Bounds on the magnetization curve of the mixed-spin (1, 1/2) Heisenberg antiferromagnet on a planar tiling (3.5.3.5; 3.5.4.5; 4.5.4.5), J = (1/2, 1/3, 1)

Spins 1 (A and C sites) and 1/2 (B sites) sit on an infinite planar tiling with the polygons (3.5.3.5; 3.5.4.5; 4.5.4.5) around its vertices. Its 2D cell has five sites (A1, A2, B1, B2, C), and B2(1,0) is B2 shifted by (1,0) cells. Each cell's ten bonds form three symmetry classes:
class 1, J₁ = 1/2: A1–B1, A1–B2(1,0), A2–B1, A2–B2 (making chains)
class 2, J₂ = 1/3: B1–B2, B1–B2(1,0) (making chains)
class 3, J₃ = 1: A1–C(0,−1), A1–C(1,−1), A2–C, A2–C(−1,0) (making one-dimensional strands)
H = Σ J Sᵢ·Sⱼ − h Σ Sᶻᵢ counts each bond once, with ħ = 1. Bound the ground-state energy per site e at every h ≥ 0, and the field h* at which all spins become polarized.

Decimal bounds and ranges are rounded outwards (lower ends down, upper ends up). Gaps and the trial energy's size come from the rounded bounds.

Let c₁, c₂, c₃ be the mean of ⟨S·S⟩ over each class, and m that of ⟨Sᶻ⟩, which by site letter is m = (2/5)m(A) + (2/5)m(B) + (1/5)m(C). Then e = (2/5)c₁ + (2/15)c₂ + (4/5)c₃ − hm. A piece with total spin T has Tᶻ ≤ T, so any rising line under its levels, plotted against T, is an operator inequality in Tᶻ. Averaged over the piece's symmetry copies, it holds for these means in any state. S₁, S₂, … are a piece's spins as listed, and a sum of spins shares its letter with its quantum number.

The bond B1–A1 has levels −1, 1/2 at T = 1/2, 3/2, so c₁ ≥ max[−1, (3/2)m(A) + (3/2)m(B) − 7/4].
The bond B1–B2 has levels −3/4, 1/4 at T = 0, 1, so c₂ ≥ max[−3/4, 2m(B) − 3/4].
The bond A1–C(0,−1) has levels −2, −1, 1 at T = 0, 1, 2, so c₃ ≥ max[−2, m(A) + m(C) − 2, 2m(A) + 2m(C) − 3].
(a) On the square {A1, A2(1,−1), C(0,−1), C(1,−1)} (opposite corners first), K = S₁+S₂, L = S₃+S₄ and T = K+L give K·L = (1/2)T(T+1) − (1/2)L(L+1) − (1/2)K(K+1). Its lowest level for each T is −6, −5, −3, 0, 4 at T = 0, 1, 2, 3, 4, and Tᶻ averages to 2m(A) + 2m(C). So
  4c₃ ≥ max[−6, 2m(A) + 2m(C) − 6, 4m(A) + 4m(C) − 7, 6m(A) + 6m(C) − 9, 8m(A) + 8m(C) − 12].
(b) On the four-arm star {C, A2, A1(0,1), A2(1,0), A1(−1,1)}, K = S₂+S₃+S₄+S₅ and T = S₁+K give S₁·K = (1/2)T(T+1) − (1/2)K(K+1) − 1. Its lowest level for each T is −2, −3, −4, −5, −1, 4 at T = 0, 1, 2, 3, 4, 5, and Tᶻ averages to 4m(A) + m(C). So
  4c₃ ≥ max[−5, 16m(A) + 4m(C) − 17, 20m(A) + 5m(C) − 21].
(c) On the triangle {B1, B2, A2}, T = S₁+S₂+S₃ gives S₁·S₂ + S₁·S₃ + S₂·S₃ = (1/2)T(T+1) − 7/4. Its lowest level for each T is −7/4, −3/4, 5/4 at T = 0, 1, 2, and Tᶻ averages to m(A) + 2m(B). So
  2c₁ + c₂ ≥ max[−7/4, m(A) + 2m(B) − 7/4, 2m(A) + 4m(B) − 11/4].

Minimizing e under these, with c₁ ≤ 1/2, c₂ ≤ 1/4, c₃ ≤ 1, |m(A)| ≤ 1, |m(B)| ≤ 1/2 and |m(C)| ≤ 1, gives a broken line:
h | optimal c₁, c₂, c₃ | optimal m(A), m(B), m(C) | e ≥
0 to 1 | −1, 1/4, −5/4 | −1/2, 1/4, 1 | −41/30 − (1/10)h
1 to 2 | −1/2, 1/4, −5/4 | 2/3, 1/6, −1/6 | −7/6 − (3/10)h
2 to 4 | 1/3, 1/4, −5/4 | 5/6, 1/2, −1/3 | −5/6 − (7/15)h
4 to 38/7 | 1/3, 1/4, −3/4 | 5/6, 1/2, 1/6 | −13/30 − (17/30)h
38/7 to 23/4 | 7/18, 1/4, −1/4 | 8/9, 1/2, 4/9 | −1/90 − (29/45)h
23/4 to 7 | 2/5, 1/4, 0 | 9/10, 1/2, 3/5 | 29/150 − (17/25)h
above 7 | 1/2, 1/4, 1 | 1, 1/2, 1 | 31/30 − (4/5)h
As e is concave in h, and its slope is at least −4/5, only the corners need proof, each by a positive combination of the inequalities. For example:
  h = 0: e = (2/15)c₁ + (4/5)c₃ + (2/15)(2c₁ + c₂) ≥ −2/15 − 1 − 7/30 = −41/30
  h = 4: e = (4/5)(−m(B)) + (1/15)(−c₂) + (2/3)(c₃ − m(A) − m(C)) + (2/15)(c₃ − 4m(A) − m(C)) + (1/5)(2c₁ + c₂ − 2m(A) − 4m(B)) ≥ −2/5 − 1/60 − 7/6 − 17/30 − 11/20 = −27/10
  h = 7: e = 2(−m(B)) + (1/15)(−c₂) + (8/15)(c₃ − 2m(A) − 2m(C)) + (1/15)(4c₃ − 20m(A) − 5m(C)) + (1/5)(2c₁ + c₂ − 2m(A) − 4m(B)) ≥ −1 − 1/60 − 8/5 − 7/5 − 11/20 = −137/30

Trial states give upper bounds. In the cone state the spins have azimuth 0° at A1, 0° at A2, 180° at B1, 180° at B2, 180° at C in every cell, and one polar angle θ. So e ≤ −(29/30) sin²θ + (31/30) cos²θ − (4/5)h cos θ, which is least at cos θ = (1/5)h, up to 1.
State 1 has A1 and A2 down and the rest up: c₁ = −1/2, c₂ = 1/4, c₃ = −1 and m = 0, so e ≤ −29/30.
State 2 has C down and the rest up: c₁ = 1/2, c₂ = 1/4, c₃ = −1 and m = 2/5, so e ≤ −17/30 − (2/5)h.
State 3 has all spins up: c₁ = 1/2, c₂ = 1/4, c₃ = 1 and m = 4/5, so e ≤ 31/30 − (4/5)h.

The pieces are added one at a time below. Gaps are relative to 0.966, the size of the trial energy at h = 0. The last column is what the inequalities allow once e is at most the trial energy, before that is rounded.
h | e ≥ from bonds | with (a) | with (b) | with (c) | e ≤ | gap | m over its saturated value
0 | −2.100 | −1.700 | −1.500 | −1.367 | −0.966 (state 1) | 42% | ≤ 0.50
1 | −2.200 | −1.800 | −1.700 | −1.467 | −1.046 (cone) | 44% | ≤ 0.69
2 | −2.367 | −1.967 | −1.967 | −1.767 | −1.366 (state 2) | 42% | ≤ 0.79
3 | −2.567 | −2.267 | −2.267 | −2.234 | −1.766 (state 2) | 48% | 0.18 to 0.88
4 | −2.967 | −2.767 | −2.734 | −2.700 | −2.246 (cone) | 47% | 0.32 to 0.97
5 | −3.567 | −3.367 | −3.300 | −3.267 | −2.966 (state 3) | 31% | 0.50 to 1.00
6 | −4.167 | −3.967 | −3.907 | −3.887 | −3.766 (state 3) | 13% | 0.66 to 1.00

Above h = 7 the lower bound equals the polarized state's energy, so h* ≤ 7. The cone is lower than that state up to h = 5. Small tilts εu, with u = −5, −5, 1, 1, 9 on A1, A2, B1, B2, C, do better. As Σ(uᵢ − uⱼ)² is 144, 0 and 784 by class, they change a cell's energy by ε²/2 times hΣSᵢuᵢ² − ΣJSᵢSⱼ(uᵢ − uⱼ)² = 132h − 820, which is negative for h < 205/33. So 6.212 ≤ h* ≤ 7.000.